Casimir bounds for spins 2 on a square orthobicupola

All 16 sites have spin s = 2. H = Σ J Sᵢ·Sⱼ over 32 bonds:
J = 1 on the path 1–2–…–8, 1–8, 1–9, 1–13, 2–9, 2–13, 3–10, 3–14, 4–10, 4–14, 5–11, 5–15, 6–11, 6–15, 7–12, 7–16, 8–12, 8–16
J = −1 on 9–10, 9–12, 10–11, 11–12, 13–14, 13–16, 14–15, 15–16
Bound E₀, the lowest of its 1.5×10¹¹ energies, by splitting H into solvable pieces.

Bounds are rounded outwards (lower ones down, upper ones up). Gaps, the slack and its shares come from the printed numbers.

If H is a sum of pieces, E₀ is at least the sum of their lowest eigenvalues. S(A) sums the spins on the sites A, so S(A)² = Σ s(s+1) + 2Σ Sᵢ·Sⱼ. Two such spins of sizes a and b, coupled to c (written a ⊗ b → c), have S(A)·S(B) = [c(c+1) − a(a+1) − b(b+1)]/2. Images are under the 16 symmetries generated by (9 13)(10 14)(11 15)(12 16), (1 2)(3 8)(4 7)(5 6)(10 12)(14 16) and (1 3 5 7)(2 4 6 8)(9 10 11 12)(13 14 15 16).

Minimizing each bond, E₀ ≥ −24×2×(2 + 1) − 8×2×2 = −176. That would need S₁·S(2,8,9,13) = −4×6 = −24, below its minimum −18.

A star is a site with some of its neighbours. A linear program shares the couplings among stars:
  0.5 S₁·S(2,8,9,13) ≥ −0.5×2×(8 + 1) = −9 [8 images]
  0.5 S₁·S(9,13) ≥ −0.5×2×(4 + 1) = −5 [8 images]
  −S₉·S₁₀ ≥ −2×2 = −4; likewise S₉·S₁₂, S₁₀·S₁₁, S₁₁·S₁₂, S₁₃·S₁₄, S₁₃·S₁₆, S₁₄·S₁₅ and S₁₅·S₁₆
Pairs in several pieces get their full J: 2×0.5 = 1 on 1–2, 1–8, 1–9 (and pairs equivalent by symmetry). So E₀ ≥ −8×9 − 8×5 − 8×4 = −144. No weights do better: ⟨Sᵢ·Sⱼ⟩ = −4 on 1–2, 1–8; −5 on 1–9; 4 on 9–10 (and images) obeys all such inequalities at this energy. But it makes S(1,2,9)² = 18 + 2×(−4 − 2×5) = −10, below its minimum 0.

Adding triangles:
  0.5 S₁·S(8,9,13) ≥ −0.5×2×(6 + 1) = −7 [8 images]
  0.25 S(1,2,9)² ≥ 0 [8 images]
  −S₉·S₁₀ ≥ −2×2 = −4; likewise S₉·S₁₂, S₁₀·S₁₁, S₁₁·S₁₂, S₁₃·S₁₄, S₁₃·S₁₆, S₁₄·S₁₅ and S₁₅·S₁₆
Pairs in several pieces get their full J: 2×0.5 = 1 on 1–2, 1–8, 1–9 (and pairs equivalent by symmetry). Subtract the squares' s(s+1) terms, 6×6 = 36. So E₀ ≥ −8×7 − 8×4 − 36 = −124. Bicliques such as S(1,2)·S(9,13) gain nothing.

S(A)², S(B)² and S(A)·S(B) commute, so mixed pieces are solvable too, bonded or not:
  0.02 S(1,8)·S(9,12,13,16) + 0.03 S(1,8)² + 0.002 S(9,12,13,16)² is least at 3 ⊗ 8 → 5: 0.02×(−27) + 0.03×12 + 0.002×72 = −0.036 [4 images]
  −0.144 S₉·S(3,8,10,11,12) + 0.028 S(3,8,10,11,12)² is least at 2 ⊗ 5 → 7: −0.144×10 + 0.028×30 = −0.6 [8 images]
  −0.056 S₉·S(5,6,10,11,12) + 0.011 S(5,6,10,11,12)² is least at 2 ⊗ 5 → 7: −0.056×10 + 0.011×30 = −0.23 [8 images]
  −0.07 S(9,14)·S(2,3,10,13) + 0.007 S(9,14)² + 0.069 S(2,3,10,13)² is least at 4 ⊗ 2 → 6: −0.07×8 + 0.007×20 + 0.069×6 = −0.006 [8 images]
  −0.078 S(9,15)·S(3,4,10,14) + 0.079 S(3,4,10,14)² is least at 4 ⊗ 1 → 5: −0.078×4 + 0.079×2 = −0.154 [8 images]
  0.242 S₁·S(2,8,9,13) + 0.056 S(2,8,9,13)² is least at 2 ⊗ 4 → 2: 0.242×(−10) + 0.056×20 = −1.3 [8 images]
  0.164 S(1,2)·S(9,13) + 0.134 S(1,2)² − 0.134 S(9,13)² is least at 3 ⊗ 4 → 1: 0.164×(−15) + 0.134×12 − 0.134×20 = −3.532 [4 images]
  −0.112 S(1,8)·S(2,3) + 0.045 S(1,8)² + 0.045 S(2,3)² is least at 0 ⊗ 0 → 0: −0.112×0 + 0.045×0 + 0.045×0 = 0 [4 images]
  −0.464 S(9,11)·S(10,12) + 0.122 S(9,11)² + 0.122 S(10,12)² is least at 4 ⊗ 4 → 8: −0.464×16 + 0.122×20 + 0.122×20 = −2.544 [2 images]
Pairs in several pieces get their full J: 0.268 + 2×0.242 + 2×0.158 + 2×0.022 − 0.112 = 1 on 1–2; 0.112 − 0.112 = 0 on 1–3; 2×0.056 − 0.112 = 0 on 1–6; 2×0.242 + 2×0.138 + 2×0.09 + 0.06 = 1 on 1–8; 0.242 + 0.164 + 2×0.158 + 0.138 + 0.112 + 0.056 + 0.022 + 0.02 − 0.07 = 1 on 1–9; 0.056 + 0.022 − 0.078 = 0 on 1–10; 0.056 − 0.056 = 0 on 1–11; 0.138 + 0.112 + 0.022 + 0.02 − 0.07 − 0.078 − 0.144 = 0 on 1–12; 2×0.056 + 2×0.022 + 0.004 − 2×0.056 − 2×0.07 − 2×0.078 − 2×0.144 − 0.464 = −1 on 9–10; 0.244 + 2×0.056 + 2×0.022 − 2×0.056 − 2×0.144 = 0 on 9–11; 2×0.158 + 2×0.112 + 2×0.004 − 4×0.07 − 0.268 = 0 on 9–13; 0.138 + 0.014 + 0.004 − 2×0.078 = 0 on 9–14 (and pairs equivalent by symmetry). Subtract the squares' s(s+1) terms, 10.168×6 = 61.008. So E₀ ≥ −4×0.036 − 8×0.6 − 8×0.23 − 8×0.006 − 8×0.154 − 8×1.3 − 4×3.532 − 2×2.544 − 61.008 = −98.688.

Any state's mean energy bounds E₀ from above. A collinear state with 2, 4, 6, 8 down frustrates 1–9, 1–13, 3–10, 3–14, 5–11, 5–15, 7–12, 7–16 and gives −24×4 + 8×4 = −64. In a coupled state Sᵢ acts as gᵢS(A) (projection theorem), with g = 1 at first. Joining A to B adds the energy K times the product S(A)·S(B), where K = Σ J gᵢgⱼ over the bonds between them:
  Align S(1,3,5,7) to 8: g = 1/4.
  Align S(2,4,6,8) to 8: g = 1/4.
  Align S(9…16) to 16: g = 1/8, inner bonds −8×1×4 = −32.
  S(1,3,5,7) with S(2,4,6,8), 8 ⊗ 8 → 8: product (72 − 72 − 72)/2 = −36, K = 8×1×(1/4)×(1/4) = 0.5, energy −18; g scales by 1/2 and 1/2.
  S(1…8) with S(9…16), 8 ⊗ 16 → 8: product (72 − 72 − 272)/2 = −136, K = 16×1×(1/8)×(1/8) = 0.25, energy −34.
So E₀ ≤ −32 − 18 − 34 = −84, with S = 8.

method | certified E₀ | relative gap to −88.209
32 bonds | ≥ −176.000 | 99.5%
+ 176 stars | ≥ −144.000 | 63%
+ 8 triangles | ≥ −124.000 | 41%
+ 14 bicliques | ≥ −124.000 | 41%
54 pieces as above | ≥ −98.688 | 12%
best mixed pieces found on pairs, ≤ 6 connected sites, stars or bicliques (0.2 s) | ≥ −97.740 | 11%
SDP, ⟨O†O⟩ ≥ 0 for O linear in the spins (15 moments, <0.1 s) | ≥ −120.001 | 36%
SDP, O quadratic (568 moments, 1 s) | ≥ −89.919 | 1.9%
collinear | ≤ −64.000 | 27%
coupled | ≤ −84.000 | 4.8%
matrix-product state (80 multiplets kept, S = 8, 9 s) | ≤ −88.209 | 0

Uncertified ⟨Sᵢ·Sⱼ⟩, averaged over images, in the matrix-product state (coupled state in brackets): −2.19 (−2.25) on 1–2, −2.61 (−2.25) on 1–8, −2.43 (−2.13) on 1–9, 3.77 (4.00) on 9–10. The last split's slack, −88.209 + 98.688 = 10.479, divides among its pieces by how far their means in that state (from unrounded correlations) exceed their minima:
piece | mean | minimum | share with images
−0.07 S(9,14)·S(2,3,10,13) + 0.007 S(9,14)² + 0.069 S(2,3,10,13)² | 0.30 | −0.006 | 23%
−0.078 S(9,15)·S(3,4,10,14) + 0.079 S(3,4,10,14)² | 0.054 | −0.154 | 16%
0.242 S₁·S(2,8,9,13) + 0.056 S(2,8,9,13)² | −1.093 | −1.3 | 16%
−0.144 S₉·S(3,8,10,11,12) + 0.028 S(3,8,10,11,12)² | −0.425 | −0.6 | 13%
0.164 S(1,2)·S(9,13) + 0.134 S(1,2)² − 0.134 S(9,13)² | −3.25 | −3.532 | 11%
−0.112 S(1,8)·S(2,3) + 0.045 S(1,8)² + 0.045 S(2,3)² | 0.26 | 0 | 10%
−0.464 S(9,11)·S(10,12) + 0.122 S(9,11)² + 0.122 S(10,12)² | −2.27 | −2.544 | 5%
−0.056 S₉·S(5,6,10,11,12) + 0.011 S(5,6,10,11,12)² | −0.175 | −0.23 | 4%
0.02 S(1,8)·S(9,12,13,16) + 0.03 S(1,8)² + 0.002 S(9,12,13,16)² | 0.010 | −0.036 | 2%